# Onsager's bound, improved by the squares of the random-phase approximation: one Be–H σ bond and two empty orbitals of beryllium dihydride with its Be–H3 bond stretched to 1.50 Å

Beryllium dihydride (BeH₂, SMILES [BeH2]), with its Be–H3 bond stretched from 1.28 to 1.50 Å. It lies along z. We keep 2 electrons in 4 localized RHF/cc-pVDZ orbitals, and freeze the other 4. Filled in the mean field: 1 = σ(Be–H3). Empty: 2 = σ*(Be–H3), 3 = px(Be), 4 = py(Be).

H = Σ h_pq E_pq + ½ Σ (pq|rs) (E_pq E_rs − δ_qr E_ps), where E_pq = a†_p↑ a_q↑ + a†_p↓ a_q↓. It is defined by these rounded integrals, in units of 5 millihartree, with h_pq = h_qp and (pq|rs) = (qp|rs) = (rs|pq). Any others are zero.
h11 = −195, h22 = −78, h33 = −96, h44 = −96, h12 = 18
(11|11) = 107, (11|22) = 101, (11|33) = 62, (11|44) = 62, (22|22) = 103, (22|33) = 64, (22|44) = 64, (33|33) = 73, (33|44) = 65, (44|44) = 73
(12|12) = 25, (13|13) = 5, (14|14) = 5, (23|23) = 6, (24|24) = 6, (34|34) = 4
(11|12) = −18, (22|12) = −18, (33|12) = 8, (44|12) = 8
(13|23) = 5, (14|24) = 5

Proved bounds are rounded outwards, the gaps between them come from the printed numbers, and a number after “at most” is rounded up. Means, estimates and other approximate numbers below are rounded one at a time, so a list of them can miss its exact total in the last digit, and one that shows as zero may just be small. The bounds and gains that are used to compare choices come from unrounded coefficients, so a proof with rounded ones can differ from them. Choices that are combined are tuned again together, so their gains do not simply add.

The aim is to bound the lowest energy E of 2 electrons from below, by writing H as nonnegative operators plus a one-electron operator. Write E12 for E_pq with p = 1 and q = 2, n1 = E11, T12 = E12 + E21 and |A|² = A†A.

## The repulsion as a sum of squares

Measure the densities from their mean-field values: δn1 = n1 − 2, δn2 = n2, δn3 = n3 and δn4 = n4. Let X_pq be δn_p for p = q and T_pq for p < q, and W = ½ Σ (pq|rs) X_pq X_rs, summed over p ≤ q and r ≤ s. Then H − W = Σ h_pq E_pq + J − S. Here J is the mean field's Hartree potential less its Hartree energy, and S = ½ Σ (pr|rq) E_pq is the self-interaction:
J = −214 + 214 n1 + 202 n2 + 124 n3 + 124 n4 − 36 T12
S = 71 n1 + 70 n2 + 44 n3 + 44 n4 − 13 T12

Completing the square in each X in turn (a Cholesky factorization) writes W as a sum of squares of Hermitian operators, whose weights are all positive: δn1 54, δn2 3.8, δn3 17, δn4 7.0, T12 4.6, T13 2.5, T14 2.5, T23 0.50, T24 0.50, T34 2.0. Dropping W, as Onsager did, leaves
H ≥ −214 − 52 n1 + 54 n2 − 16 n3 − 16 n4 − 5 T12
A one-electron operator is least when the lowest eigenvectors of its matrix are filled with two electrons each. Its eigenvalues, rounded down, are −52.24, −16, −16 and 54.23, so E ≥ −214 − 2·52.24 = −318.48. Here and below, weights and slacks are shown rounded, but the weights' signs and the bounds on the eigenvalues were checked in exact arithmetic.

## A trial state

H is small enough to diagonalize numerically, so we use the ground state and its energy to choose a short trial state, allowing up to seven configurations and 26 determinants in all. For an upper bound, mix these configurations, where |2000⟩ means a†_1↑ a†_1↓ acting on the vacuum, and so on:
φ1 = |2000⟩
φ2 = |0200⟩
φ3 = |0020⟩ + |0002⟩
The determinant |2000⟩ has the energy −2·195 + 107 = −283. By the Slater–Condon rules, the lower triangle of ⟨φi|H + 283|φj⟩ is
φ1: 0
φ2: 25, 230
φ3: 10, 12, 336
Take ψ = 50 φ1 − 5 φ2 − φ3. Then ⟨ψ|H + 283|ψ⟩ = −7294 and ⟨ψ|ψ⟩ = 2527, so E ≤ −283 − 7294/2527 ≤ −285.88.

## Where the slack is

Dropping W treats every X as if it could stay at zero. But in |2000⟩ a transition density T_ia, from an orbital i to an emptier orbital a, has ⟨T_ia²⟩ = n_i − n_a, so the loss should be near ½ Σ (n_i − n_a)(ia|ia) = 25 + 5 + 5 = 35. The bounds are in fact about 32.60 apart, of which ⟨W⟩ in ψ is 29.96, and 2.63 is the one-electron operator's mean in ψ above its minimum. Rounding accounts for the remaining 0.01.

## Squares that nearly vanish on the ground state

The de-excitation E_ia gives zero on the mean-field state, so a square built around it wastes little. With a little T_ia added, w E_ia + c T_ia = (w + c) E_ia + c E_ai has the form of an annihilation operator of the random-phase approximation. For any C = Σ c_pq X_pq and w > 0,
|w E_ia + C|²/w = w E_ai E_ia + ½ (T_ia C + C T_ia) + C²/w + ½ [E_ai − E_ia, C].
The two middle terms come out of W. The commutator is a one-electron operator, by [E_pq, E_rs] = δ_qr E_ps − δ_ps E_rq. The first term has to be paid for by the gap between the two orbitals' levels, which are the coefficients of n_i and n_a in the bound on H above. The operator E_ai E_ia is at most 2, and vanishes if a is empty or i is full, so for any split w = u + v with u, v ≥ 0,
2u (2 − n_i) + 2v n_a − w E_ai E_ia ≥ 0.
Subtracting this from H raises level i by 2u and lowers level a by 2v. For an estimate take C = c T_ia alone. It uses up the term ½ K T_ia² of W, where K = (ia|ia), when c + c²/w = K/2, and its commutator c (n_a − n_i) then gains c for each electron that i has more than a. The levels meet when 2w + 2c reaches their gap Δ, which gives c = KΔ/(2K + 2Δ).

| excitation i → a | K | Δ | c | w | estimated gain |
| --- | --- | --- | --- | --- | --- |
| 1 → 2 | 25 | 106 | 10.1 | 42.9 | 20.2 |
| 1 → 3 | 5 | 36 | 2.2 | 15.8 | 4.4 |
| 1 → 4 | 5 | 36 | 2.2 | 15.8 | 4.4 |

Excitations that share an orbital have to share its distance from the Fermi level, so begin with the best set that share none, leaving out any that gains under a tenth as much as the largest. That is 1 → 2 alone, for an estimated gain of 20.2. Once T_ia² is used up, W can stay positive only if its other terms with T_ia go too. So each further X_pq enters C with about (ia|pq)/(1 + 2c/w), less whatever any other squares already take of that coupling. Since all the levels have to fit around one Fermi level, we take w and its split into u and v from a numerical optimization of every coefficient, and then tune them to suit this rule for C.

For 1 → 2 take u = 5.1 and v = 25:
20.4 − 10.2 n1 + 50 n2 − 30.1 E21E12 ≥ 0
|30.1 E12 + C12|²/30.1 ≥ 0, with C12 = 9.5 T12 − 11 δn1 − 11 δn2 + 4.9 δn3 + 4.9 δn4
½ [E21 − E12, C12] = −9.5 n1 + 9.5 n2

Subtract all these nonnegative operators from H. An exact Cholesky factorization confirms that what remains of W is still a sum of squares. Its terms in the T_ia² are roughly
0.0017 T12² + 2.5 T13² + 2.5 T14²
Dropping it leaves
H ≥ −234.4 − 32.3 n1 − 5.5 n2 − 16 n3 − 16 n4 − 5 T12
Its eigenvalues, rounded down, are −33.21, −16, −16 and −4.6, so E ≥ −234.4 − 2·33.21 = −300.82.

The lower bound is at most 14.94 below the upper bound. Evaluating each nonnegative part in ψ shows where that slack lies.

| part | slack |
| --- | --- |
| the bound on E21E12 | 0.61 |
| the square for 1 → 2 | 2.04 |
| what remains of W | 9.90 |
| the one-electron part | 2.38 |
| rounding of the total and of the rows above | 0.01 |

## What to add next

- A square for another excitation takes its exchange integral out of W, but competes for the same gaps.
- The bound on E_ai E_ia is loose when both electrons have moved from i to a. Squares of pair operators can put that slack to use. A plain square leaves a loss of K − 2c = K²/(K + Δ), which is roughly twice the pair's true correlation energy, so they should win back about half of that.
- Any sum q of the δn is an integer, so q(q + 1) ≥ 0 and q(q − 1) ≥ 0. Subtracting a multiple of the first spends some of W to lower those orbitals' levels, and of the second to raise them, which can leave more room for u and v.
- A leftover term in T_ia lets the one-electron part mix i and a without paying any repulsion. Centring the squares on another density adds that density's potential, which can cancel the term.

With every coefficient optimized numerically, the inequalities used so far would give about −300.65. The table has a selection of candidates. The last column is how much each candidate would add to that, optimized in the same way (computed, not proved).

| candidate | evidence | gain |
| --- | --- | --- |
| a square for 1 → 3 | what remains of W's T13² term is 4.8 in ψ, and level 3 is now 16.3 above level 1 | 5.33 |
| a square for 1 → 4 | what remains of W's T14² term is 4.8 in ψ, and level 4 is now 16.3 above level 1 | 5.33 |
| pair squares for 1 → 2 | ½ K²/(K + Δ) ≈ 2.39 | 2.17 |
| a downward shift of levels 1 and 2 | now at −32.3 and −5.5 | 0.00 |
| an upward shift of level 3 | now at −16.0 | 0.00 |
| new centres | T12 has the coefficient −5.0, and level 2 is now 26.8 above level 1 | 2.62 |

Go through the best candidates in order of gain, keeping each that still adds enough to those already kept, up to three now and two more in a second and last round. What counts as enough is set afresh in each round, from its best gain and the distance to the upper bound. Take a square for 1 → 3, a square for 1 → 4 and pair squares for 1 → 2, for a bound of about −288.36. We also tried new centres on top of the first two, but the gain was only 0.70.

After that the others would add: a downward shift of levels 1 and 2, 0.79; an upward shift of level 3, 0.22; new centres, 0.65.

Take a downward shift of levels 1 and 2 and new centres as well, for a bound of about −287.22.

## The improved proof

Start again from Onsager's form of H, with new weights and with operators D in place of the C. The weights are found as before, and the D follow the same rule as the C. With that rule and the rounding, the proof can fall short of the optimized bound.

With the pair operator P_p = a_p↓ a_p↑, the bound on E_ai E_ia still holds after subtracting 2u |P_i†|² + 2v |P_a|². Put in their place 2u |P_i† + t P_a†|² + 2v |P_a + t P_i|², which nearly vanish if −t is near the amplitude for moving the pair from i to a. Since 2 (P_a†P_i + P_i†P_a) = T_ia² − 2 E_ai E_ia + n_a − n_i, 2|P_i|² ≤ n_i and 2|P_a†|² ≤ 2 − n_a, that gives
2u (2 − n_i) + 2v n_a + ½ s (T_ia² + n_a − n_i) + u t² (2 − n_a) + v t² n_i − w E_ai E_ia ≥ 0,
where s = 2 (u + v) t and w = u + v + s. We round u t² and v t² up.

For 1 → 2 take u = 0, v = 39.7 and s = 9.5, so that t ≈ 0.12:
−4.18 n1 + 84.15 n2 + 4.75 T12² − 49.2 E21E12 ≥ 0
|49.2 E12 + D12|²/49.2 ≥ 0, with D12 = 6.8 T12 − 14.1 δn1 − 14.1 δn2 + 6.3 δn3 + 6.3 δn4
½ [E21 − E12, D12] = −6.8 n1 + 6.8 n2

For 1 → 3 take u = 0 and v = 16.5:
33 n3 − 16.5 E31E13 ≥ 0
|16.5 E13 + D13|²/16.5 ≥ 0, with D13 = 2.2 T13 + 3.9 T23
½ [E31 − E13, D13] = −2.2 n1 + 2.2 n3 − 1.95 T12

For 1 → 4 take u = 0 and v = 16.5:
33 n4 − 16.5 E41E14 ≥ 0
|16.5 E14 + D14|²/16.5 ≥ 0, with D14 = 2.2 T14 + 3.9 T24
½ [E41 − E14, D14] = −2.2 n1 + 2.2 n4 − 1.95 T12

To shift the levels take
13.5(δn1 + δn2)(δn1 + δn2 + 1) ≥ 0

To recentre, replace each X by X − x in the D and in what remains of W, and each E_ia in its square by E_ia − x_ia/2. These squares stay nonnegative, and the commutators don't change. The x are tuned numerically along with the weights, and x_ia tends to have the opposite sign to the leftover coefficient of T_ia:
−0.06 for δn1, 0.02 for δn2, 0.02 for δn3, 0.02 for δn4
The old squares minus the new ones is linear in the X, and joins the one-electron part. It is Σ (pq|rs) x_pq (X_rs − ½ x_rs) + ½ Σ (w − 2s) x_ia (T_ia − ½ x_ia), less 2λ q(x)(q − ½ q(x)) for each shift λ q(q ± 1), where q(x) is q at X = x. That comes to
1.652 − 0.84 n1 − 0.36 n2 + 0.32 n3 + 0.32 n4 + 1.04 T12

Subtract all these nonnegative operators from H. An exact Cholesky factorization confirms that what remains of W is still a sum of squares. Its terms in the T_ia² are roughly
0.010 T12² + 0.0067 T13² + 0.0067 T14²
Dropping it leaves
H ≥ −185.348 − 50.96 n1 − 50.81 n2 − 50.88 n3 − 50.88 n4 − 0.06 T12
Its eigenvalues, rounded down, are −50.99, −50.88, −50.88 and −50.79, so E ≥ −185.348 − 2·50.99 = −287.328.

The lower bound is at most 1.45 below the upper bound. Evaluating each nonnegative part in ψ shows where that slack lies.

| part | slack |
| --- | --- |
| the bound on E21E12 | 0.03 |
| the square for 1 → 2 | 0.10 |
| the bound on E31E13 | 0.01 |
| the square for 1 → 3 | 0.43 |
| the bound on E41E14 | 0.01 |
| the square for 1 → 4 | 0.43 |
| 13.5(δn1 + δn2)(δn1 + δn2 + 1) | 0.02 |
| what remains of W | 0.35 |
| the one-electron part | 0.06 |
| rounding of the total and of the rows above | 0.01 |

## Result

So, rounding outwards, −287.33 ≤ E ≤ −285.88 is proved for this Hamiltonian. The window is 1.45 wide (about 7.2 millihartree), against the 2.88 by which the upper bound lies below the mean-field determinant. Diagonalizing in floating point gives E ≈ −285.91, which isn't part of the proof.

# The same method for 10 electrons in 6 orbitals of formaldehyde beside ozone, 2.10 Å apart

Formaldehyde beside ozone, stacked in parallel 2.10 Å apart (atoms 1 to 4 are the first one's). Bond lengths in Å: C–O2 1.19. We keep 10 electrons in 6 localized RHF/6-31G orbitals, and freeze the other 30. Filled in the mean field: 1 = sp(O2), 2 = p(O5), 3 = p(O5) − p(O7), 4 = π(C–O2), 5 = p(O2). Empty: 6 = π*(C–O2).

H = Σ h_pq E_pq + ½ Σ (pq|rs) (E_pq E_rs − δ_qr E_ps), where E_pq = a†_p↑ a_q↑ + a†_p↓ a_q↓. It is defined by these rounded integrals, in units of 5 millihartree, with h_pq = h_qp and (pq|rs) = (qp|rs) = (rs|pq). Any others are zero.
h11 = −987, h22 = −746, h33 = −719, h44 = −854, h55 = −909, h66 = −711, h13 = −2, h14 = 9, h16 = −10, h23 = 2, h25 = −1, h26 = −1, h34 = −1, h35 = 4, h36 = −4, h45 = 1, h46 = 137
(11|11) = 176, (11|22) = 36, (11|33) = 41, (11|44) = 118, (11|55) = 143, (11|66) = 96, (22|22) = 159, (22|33) = 119, (22|44) = 42, (22|55) = 38, (22|66) = 49, (33|33) = 113, (33|44) = 46, (33|55) = 42, (33|66) = 53, (44|44) = 117, (44|55) = 117, (44|66) = 105, (55|55) = 151, (55|66) = 97, (66|66) = 110
(14|14) = 14, (15|15) = 22, (16|16) = 10, (23|23) = 6, (34|34) = 1, (36|36) = 5, (45|45) = 5, (46|46) = 32, (56|56) = 3
(11|13) = 2, (11|34) = 2, (11|36) = −6, (11|46) = −42, (22|13) = 1, (22|14) = −2, (22|16) = 3, (22|34) = 2, (22|35) = −1, (22|36) = 15, (22|46) = 5, (33|14) = −2, (33|16) = 3, (33|34) = 2, (33|35) = −1, (33|36) = 12, (33|46) = 5, (44|13) = 1, (44|16) = −1, (44|34) = −2, (44|36) = −8, (44|46) = −20, (55|13) = 1, (55|35) = −1, (55|36) = −7, (55|46) = −33, (66|34) = −4, (66|36) = −9
(13|14) = 1, (13|16) = −1, (14|16) = −11, (23|26) = 1, (34|36) = 2, (34|46) = −4, (36|46) = −2, (45|56) = −4

The aim is to bound the lowest energy E of 10 electrons from below, by writing H as nonnegative operators plus a one-electron operator.

## The repulsion as a sum of squares

Measure the densities from their mean-field values: δn1 = n1 − 2, δn2 = n2 − 2, δn3 = n3 − 2, δn4 = n4 − 2, δn5 = n5 − 2 and δn6 = n6. Then H − W = Σ h_pq E_pq + J − S.
J = −4400 + 1028 n1 + 788 n2 + 722 n3 + 880 n4 + 982 n5 + 800 n6 + 10 T13 − 8 T14 + 10 T16 + 8 T34 − 6 T35 + 12 T36 − 170 T46
S = 111 n1 + 82.5 n2 + 62.5 n3 + 84.5 n4 + 90.5 n5 + 80 n6 + T13 − 0.5 T34 − T35 − 0.5 T36 − 16.5 T46

With exact Coulomb integrals W would be a sum of squares, but with these rounded ones, completing squares in the order δn1, δn2, δn3, δn4, δn5, δn6, T13 gives the last of them the weight −0.056. A numerical search for a cheap repair leads us to add 0.5 T13² + 0.25 T26² + 0.25 T34² + 0.25 T35² + 0.25 T45² to W, and take it off again with T13² ≤ 8 − 2 n1 − 2 n3, T26² ≤ 4, T34² ≤ 8 − 2 n3 − 2 n4, T35² ≤ 8 − 2 n3 − 2 n5 and T45² ≤ 8 − 2 n4 − 2 n5. These hold because T_pq² is at most 0, 1, 4, 1 and 0 when orbitals p and q hold 0, 1, 2, 3 and 4 electrons.

Completing the square in each X in turn (a Cholesky factorization) writes W as a sum of squares of Hermitian operators, whose weights are all positive: δn1 88, δn2 76, δn3 11, δn4 17, δn5 11, δn6 6.1, T13 0.44, T14 6.4, T15 11, T16 0.59, T23 3.0, T26 0.17, T34 0.38, T35 0.22, T36 0.13, T45 2.8, T46 0.97, T56 0.045. Dropping W, as Onsager did, leaves
H ≥ −4411 − 69 n1 − 40.5 n2 − 57.5 n3 − 57.5 n4 − 16.5 n5 + 9 n6 + 7 T13 + T14 + 2 T23 − T25 − T26 + 7.5 T34 − T35 + 8.5 T36 + T45 − 16.5 T46
Its eigenvalues, rounded down, are −73.7, −66.33, −48.85, −40.24, −16.43 and 13.5, so E ≥ −4411 − 2·73.7 − 2·66.33 − 2·48.85 − 2·40.24 − 2·16.43 = −4902.1.

## A trial state

H is small enough to diagonalize numerically, so we use the ground state and its energy to choose a short trial state, allowing up to seven configurations and 26 determinants in all. For an upper bound, mix these configurations, where |222↑2↓⟩ means a†_1↑ a†_1↓ a†_2↑ a†_2↓ a†_3↑ a†_3↓ a†_4↑ a†_5↑ a†_5↓ a†_6↓ acting on the vacuum, and so on:
φ1 = |222220⟩
φ2 = |222022⟩
φ3 = |222↑2↓⟩ − |222↓2↑⟩
φ4 = |022222⟩
The determinant |222220⟩ has the energy −2·987 − 2·746 − 2·719 − 2·854 − 2·909 + 176 + 159 + 113 + 117 + 151 + 4·36 + 4·41 + 4·118 + 4·143 + 4·119 + 4·42 + 4·38 + 4·46 + 4·42 + 4·117 − 2·14 − 2·22 − 2·6 − 2·1 − 2·5 = −4842. By the Slater–Condon rules, the lower triangle of ⟨φi|H + 4842|φj⟩ is
φ1: 0
φ2: 32, 171
φ3: 0, 40, 218
φ4: 10, 14, 22, 342
Take ψ = 50 φ1 − 9 φ2 + 2 φ3 − φ4. Then ⟨ψ|H + 4842|ψ⟩ = −16011 and ⟨ψ|ψ⟩ = 2590, so E ≤ −4842 − 16011/2590 ≤ −4848.18.

## Where the slack is

Dropping W treats every X as if it could stay at zero. But in |222220⟩ a transition density T_ia, from an orbital i to an emptier orbital a, has ⟨T_ia²⟩ = n_i − n_a, so the loss should be near ½ Σ (n_i − n_a)(ia|ia) = 10 + 5 + 32 + 3 = 50. The bounds are in fact about 53.92 apart, of which ⟨W⟩ in ψ is 41.93, and 11.44 is the one-electron operator's mean in ψ above its minimum. Making W positive costs 0.55.

## Squares that nearly vanish on the ground state

| excitation i → a | K | Δ | c | w | estimated gain |
| --- | --- | --- | --- | --- | --- |
| 1 → 6 | 10 | 78 | 4.43 | 34.6 | 8.9 |
| 3 → 6 | 5 | 66.5 | 2.33 | 30.9 | 4.7 |
| 4 → 6 | 32 | 66.5 | 10.802 | 22.4 | 21.6 |
| 5 → 6 | 3 | 25.5 | 1.34 | 11.4 | 2.7 |

Excitations that share an orbital have to share its distance from the Fermi level, so begin with the best set that share none, leaving out any that gains under a tenth as much as the largest. That is 4 → 6 alone, for an estimated gain of 21.6. Once T_ia² is used up, W can stay positive only if its other terms with T_ia go too. So each further X_pq enters C with about (ia|pq)/(1 + 2c/w), less whatever any other squares already take of that coupling.

For 4 → 6 take u = 12 and v = 0:
48 − 24 n4 − 12 E64E46 ≥ 0
|12 E46 + C46|²/12 ≥ 0, with C46 = 9.09 T46 − 16.7 δn1 + 2 δn2 + 2 δn3 − 7.9 δn4 − 13.1 δn5 − 1.6 T34 − 0.8 T36
½ [E64 − E46, C46] = −9.09 n4 + 9.09 n6 + 0.4 T34 − 0.8 T36 − 3.95 T46

Subtract all these nonnegative operators from H. An exact Cholesky factorization confirms that what remains of W is still a sum of squares. Its terms in the T_ia² are roughly
5.0 T16² + 0.25 T26² + 2.4 T36² + 0.024 T46² + 1.5 T56²
Dropping it leaves
H ≥ −4459 − 69 n1 − 40.5 n2 − 57.5 n3 − 24.41 n4 − 16.5 n5 − 0.09 n6 + 7 T13 + T14 + 2 T23 − T25 − T26 + 7.1 T34 − T35 + 9.3 T36 + T45 − 12.55 T46
Its eigenvalues, rounded down, are −72.8, −57.96, −40.36, −26.31, −16.4 and 5.8, so E ≥ −4459 − 2·72.8 − 2·57.96 − 2·40.36 − 2·26.31 − 2·16.4 = −4886.66.

The lower bound is at most 38.48 below the upper bound.

| part | slack |
| --- | --- |
| the bound on E64E46 | 0.75 |
| the square for 4 → 6 | 5.79 |
| making W positive | 0.55 |
| what remains of W | 19.49 |
| the one-electron part | 11.90 |

## What to add next

With every coefficient optimized numerically, the inequalities used so far would give about −4886.22. The table has a selection of candidates. The last column is how much each candidate would add to that, optimized in the same way (computed, not proved).

| candidate | evidence | gain |
| --- | --- | --- |
| a square for 1 → 6 | what remains of W's T16² term is 9.3 in ψ, and level 6 is now 68.9 above level 1 | 13.65 |
| a square for 3 → 6 | what remains of W's T36² term is 4.7 in ψ, and level 6 is now 57.4 above level 3 | 3.90 |
| a square for 5 → 6 | what remains of W's T56² term is 2.9 in ψ, and level 6 is now 16.4 above level 5 | 4.58 |
| pair squares for 4 → 6 | ½ K²/(K + Δ) ≈ 5.20 | 4.51 |
| an upward shift of levels 4 and 6 | now at −24.4 and −0.1 | 0.09 |
| a downward shift of level 5 | now at −16.5 | 0.00 |
| new centres | T46 has the coefficient −12.6, and level 6 is now 24.3 above level 4 | 12.12 |

Take a square for 1 → 6, new centres and a square for 5 → 6, for a bound of about −4863.09.

After that the others would add: a square for 3 → 6, 5.71; pair squares for 4 → 6, 2.93; an upward shift of levels 4 and 6, 0.30; a downward shift of level 5, 0.14.

Take a square for 3 → 6 and pair squares for 4 → 6 as well, for a bound of about −4854.31.

## The improved proof

Start again from Onsager's form of H, with new weights and with operators D in place of the C.

For 4 → 6 take u = 17.5, v = 0 and s = 8.8, so that t ≈ 0.25:
72.22 − 39.4 n4 + 3.29 n6 + 4.4 T46² − 26.3 E64E46 ≥ 0
|26.3 E46 + D46|²/26.3 ≥ 0, with D46 = 8.69 T46 − 25.5 δn1 + 3.5 δn2 + 3.4 δn3 − 12.3 δn4 − 20.1 δn5 − 0.3 δn6 − 2.4 T34 − 0.84 T36
½ [E64 − E46, D46] = −8.69 n4 + 8.69 n6 + 0.42 T34 − 1.2 T36 − 6 T46

For 1 → 6 take u = 27.8 and v = 0:
111.2 − 55.6 n1 − 27.8 E61E16 ≥ 0
|27.8 E16 + D16|²/27.8 ≥ 0, with D16 = 4.32 T16 + 2.3 δn2 + 2.3 δn3 − 0.8 δn4 − 0.8 T13 − 8.4 T14
½ [E61 − E16, D16] = −4.32 n1 + 4.32 n6 − 0.4 T36 − 4.2 T46

For 5 → 6 take u = 5.6 and v = 0:
22.4 − 11.2 n5 − 5.6 E65E56 ≥ 0
|5.6 E56 + D56|²/5.6 ≥ 0, with D56 = 1.22 T56 − 2.8 T45
½ [E65 − E56, D56] = −1.22 n5 + 1.22 n6 − 1.4 T46

For 3 → 6 take u = 14.3 and v = 0:
57.2 − 28.6 n3 − 14.3 E63E36 ≥ 0
|14.3 E36 + D36|²/14.3 ≥ 0, with D36 = 2.14 T36 − 5.9 δn1 + 11.7 δn2 + 9.4 δn3 − 6.8 δn4 − 6.4 δn5 − 6.9 δn6 + 1.4 T34 − 0.46 T46
½ [E63 − E36, D36] = −2.14 n3 + 2.14 n6 + 0.23 T34 + 8.15 T36 + 0.7 T46

To recentre, replace each X by X − x in the D and in what remains of W, and each E_ia in its square by E_ia − x_ia/2. The x are tuned numerically along with the weights, and x_ia tends to have the opposite sign to the leftover coefficient of T_ia:
−0.02 for δn1, −0.02 for δn3, −0.12 for δn4, −0.02 for δn5, 0.2 for δn6, −0.04 for T13, −0.08 for T14, −0.02 for T15, −0.06 for T16, 0.1 for T26, −0.1 for T34, −0.02 for T35, −0.04 for T36, −0.08 for T45, 0.04 for T46, −0.08 for T56
The old squares minus the new ones is linear in the X, and joins the one-electron part. It is Σ (pq|rs) x_pq (X_rs − ½ x_rs) + ½ Σ (w − 2s) x_ia (T_ia − ½ x_ia), plus 2ε x_pq (T_pq − ½ x_pq) for each term ε T_pq² that was added to W. That comes to
7.79272 − 3.88 n1 + 0.26 n2 + 0.68 n3 + 1.08 n4 − 2.42 n5 + 5.24 n6 − 0.24 T13 − 0.46 T14 − 0.44 T15 − 0.454 T16 + 0.1 T23 + 0.05 T26 − 1.03 T34 + 0.03 T35 − 1.586 T36 − 0.12 T45 + 5.734 T46 − 0.144 T56

Subtract all these nonnegative operators from H. An exact Cholesky factorization confirms that what remains of W is still a sum of squares. Its terms in the T_ia² are roughly
0.0087 T16² + 0.25 T26² + 0.013 T36² + 0.024 T46² + 0.014 T56²
Dropping it leaves
H ≥ −4666.22728 − 12.96 n1 − 40.24 n2 − 26.08 n3 − 8.33 n4 − 6.5 n5 − 5.42 n6 + 6.76 T13 + 0.54 T14 − 0.44 T15 − 0.454 T16 + 2.1 T23 − T25 − 0.95 T26 + 5.82 T34 − 0.97 T35 + 0.364 T36 + 0.88 T45 + 0.134 T46 − 0.144 T56
Its eigenvalues, rounded down, are −40.66, −29.89, −11.88, −6.29, −5.48 and −5.35, so E ≥ −4666.22728 − 2·40.66 − 2·29.89 − 2·11.88 − 2·6.29 − 2·5.48 = −4854.62728.

The lower bound is at most 6.45 below the upper bound.

| part | slack |
| --- | --- |
| the bound on E64E46 | 0.18 |
| the square for 4 → 6 | 0.98 |
| the bound on E61E16 | 0.02 |
| the square for 1 → 6 | 1.28 |
| the bound on E65E56 | 0.00 |
| the square for 5 → 6 | 0.68 |
| the bound on E63E36 | 0.00 |
| the square for 3 → 6 | 0.69 |
| making W positive | 0.55 |
| what remains of W | 1.66 |
| the one-electron part | 0.39 |
| rounding of the total and of the rows above | 0.02 |

## Result

So, rounding outwards, −4854.63 ≤ E ≤ −4848.18 is proved for this Hamiltonian. The window is 6.45 wide (about 32 millihartree), against the 6.18 by which the upper bound lies below the mean-field determinant. Diagonalizing in floating point gives E ≈ −4848.34, which isn't part of the proof.